Is there a complete gap above band 4 of a tetragonal lattice with space group P4̄2c?

An atom in the infinite continuum has H = −∇² + V with

V = −0.8 (cos x + cos y) + 0.4 (cos x sin z − cos y sin z) − 0.4 (sin 2x sin y cos z − sin x sin 2y cos z).

The coordinates are the phases bᵢ·r of the cell's reciprocal basis, so ∇² = ∂x² + ∂y² + 1.5∂z², with energies in units of ħ²b₁²/2m. Reciprocal vectors G = (h, j, l) have integer entries, and |G|² = h² + j² + 1.5l². Bound Δ = min E₅(k) − max E₄(k), over the whole Brillouin zone of the primitive cell.

Bounds are rounded outwards (lower ones down, upper ones up), and squared distances are rounded up. Percentages and bounds on Δ come from the printed numbers, unless marked “before rounding” or “by slope”.

Term by term V ≥ −(0.8×2 + 0.4×2 + 0.4×2) = −3.2, and subdividing the cell proves V ≥ v = −1.61.

Symmetry and time reversal leave 1/16 of the zone, a polyhedron with corners Γ = (0, 0, 0), X = (1/2, 0, 0), Z = (0, 0, 1/2), M = (1/2, 1/2, 0), R = (1/2, 0, 1/2) and A = (1/2, 1/2, 1/2), where |k|² ≤ 7/8. Plane waves up to a cutoff give upper bounds. On the rest H(k) ≥ d(G) = (|G| − |k|max)² − 1.61. If every d exceeds 1.4, subtracting Σ V|G⟩⟨G|V/(d − 1.4) over them (Schur) gives a lower matrix, whose levels below 1.4 are lower bounds at every k. Where a coarse search puts the edges, the two matrices give:

G² up to | waves | least d | E₄ at M | E₅ at (1/2, 1/4, 1/2)
4 | 31 | (√5 − 0.935)² − 1.61 ≈ 0.1 | ≤ 1.109, no lower bound | ≤ 0.891, no lower bound
7 | 73 | (√8 − 0.935)² − 1.61 ≈ 2.0 | [1.023, 1.044] | [0.788, 0.828]
11.5 | 153 | (√13 − 0.935)² − 1.61 ≈ 5.5 | [1.03892, 1.03980] | [0.81993, 0.82078]
18.5 | 291 | (√19 − 0.935)² − 1.61 ≈ 10.1 | [1.03931, 1.03944] | [0.820294, 0.820336]

With 291 waves, the symmetry points and corners show that Δ ≤ 0.858 − 1.039 = −0.181:

k | levels for V = 0 | lower bands, roughly | E₄ | E₅
Γ | 0, 1 (×4) | −0.54, 0.66, 0.66 | [0.717, 0.718] | [0.886, 0.887]
X | 1/4 (×2), 5/4 (×4) | −0.49, 0.24, 0.70 | [0.817, 0.818] | [1.013, 1.014]
Z | 3/8 (×2), 11/8 (×8) | −0.17, −0.17, 0.95 | [0.951, 0.952] | [1.094, 1.095]
M | 1/2 (×4), 2 (×8) | −0.44, 0.28, 0.28 | [1.039, 1.040] | [1.060, 1.062]
R | 5/8 (×4), 13/8 (×8) | −0.14, −0.10, 0.47 | [0.790, 0.791] | [0.981, 0.982]
A | 7/8 (×8) | −0.07, −0.07, 0.50 | [0.502, 0.503] | [0.857, 0.858]

In between, use that H(k) − |k|² is affine in k. Cut the domain into eight cells and freeze the four lowest states of each centre. Their top Ritz value is at least E₄ and convex in k, so the corners prove E₄ ≤ 1.138:

corners (worst 6 cells) | top Ritz value there
(1/4, 0, 1/4), Z, R, (1/4, 1/4, 1/4) | 0.821, 1.083, 1.138, 0.555
Γ, X, R, A | 1.123, 1.036, 1.134, 0.778
(1/4, 1/4, 1/4), Z, R, A | 0.583, 1.127, 1.105, 0.654
(1/4, 1/4, 0), (1/2, 1/4, 0), M, (1/4, 1/4, 1/4) | 1.017, 1.048, 1.120, 0.518
(1/4, 1/4, 1/4), X, M, A | 0.541, 1.107, 1.102, 0.673
Γ, Z, (1/4, 0, 1/4), (1/4, 1/4, 1/4) | 0.956, 1.078, 0.814, 0.582

For E₅, cut the domain afresh, and in each cell add to the lower matrix a large multiple of the projector on the centre's four lowest states. That has rank four, so the least eigenvalue μ is still at most E₅. For any point c, μ − |k − c|² is concave in k, so its least value at the corners bounds the whole cell. With rounded entries this gives E₅ ≥ 0.570:

corners (worst 6 cells) | μ there | c | squared distance to c | least difference
(1/4, 1/4, 1/4), X, R, A | 1.206, 0.812, 0.705, 0.663 | (0.5, 0.29, 0.32) | 0.072, 0.238, 0.133, 0.093 | 0.570
(1/4, 1/4, 1/4), X, M, A | 1.217, 0.798, 1.033, 0.690 | (0.5, 0.29, 0.29) | 0.067, 0.211, 0.171, 0.111 | 0.579
(1/4, 0, 1/4), X, R, (1/4, 1/4, 1/4) | 0.942, 0.854, 0.670, 1.213 | (0.5, 0, 0.37) | 0.085, 0.206, 0.026, 0.147 | 0.644
(1/4, 1/4, 1/4), Z, R, A | 1.177, 0.992, 0.725, 0.717 | (0.5, 0.26, 0.5) | 0.157, 0.318, 0.068, 0.058 | 0.657
(1/4, 0, 1/4), Z, R, (1/4, 1/4, 1/4) | 0.935, 1.003, 0.658, 1.237 | R | 0.157, 0.250, 0, 0.219 | 0.658
Γ, X, M, (1/4, 1/4, 1/4) | 0.766, 0.840, 0.942, 1.236 | (0.18, 0.15, 0) | 0.055, 0.125, 0.225, 0.109 | 0.711

Conversely, E₄ ≥ 1.03931 at M and E₅ ≤ 0.8010 at about (0.500, 0.143, 0.500), found by the bisection below, so Δ ≤ −0.23831. The slack is the distance to that, as a share of its size. Now bisect the worst cell repeatedly, each half keeping its parent's bound if that is better. Here the corner values and distances aren't rounded. For comparison, the last column uses only that √(E + 1.61) has slope at most 1 in k, with at least as many cells.

cells | max E₄ ≤ | min E₅ ≥ | Δ ≥ | slack | time | Δ ≥, by slope
3 + 3 | 1.157 | 0.448 | −0.709 | 198% | 0.7 s | −3.104
8 + 8 | 1.138 | 0.572 | −0.566 | 138% | 2.5 s | −2.274
40 + 40 | 1.066 | 0.751 | −0.315 | 32% | 14 s | −1.291
200 + 200 | 1.0448 | 0.8003 | −0.2445 | 2.6% | 60 s | −0.681
800 + 800 | 1.0413 | 0.8007 | −0.2406 | 0.96% | 220 s | −0.416

So −0.2406 ≤ Δ ≤ −0.23831, and the bands overlap. Before rounding, the cutoff's uncertainty in the two levels behind the upper bound makes up 11% of this interval. Discarding the cells whose bounds rule them out puts the minimum within 0.035 of (0.5, 0.143, 0.5), up to symmetry. The symmetry points and corners alone overestimate Δ by at least 0.857 − 1.04 + 0.2383 = 0.0553.

The same proof at other depths gives:

V scaled by | max E₄ | min E₅ | Δ
0.5 | [1.325, 1.331] | [0.861, 0.865] | [−0.470, −0.460]
1 | [1.03931, 1.0413] | [0.8007, 0.8010] | [−0.2406, −0.23831]
1.5 | [0.582, 0.593] | [0.458, 0.475] | [−0.135, −0.107]
2 | [0.147, 0.158] | [−0.092, −0.075] | [−0.250, −0.222]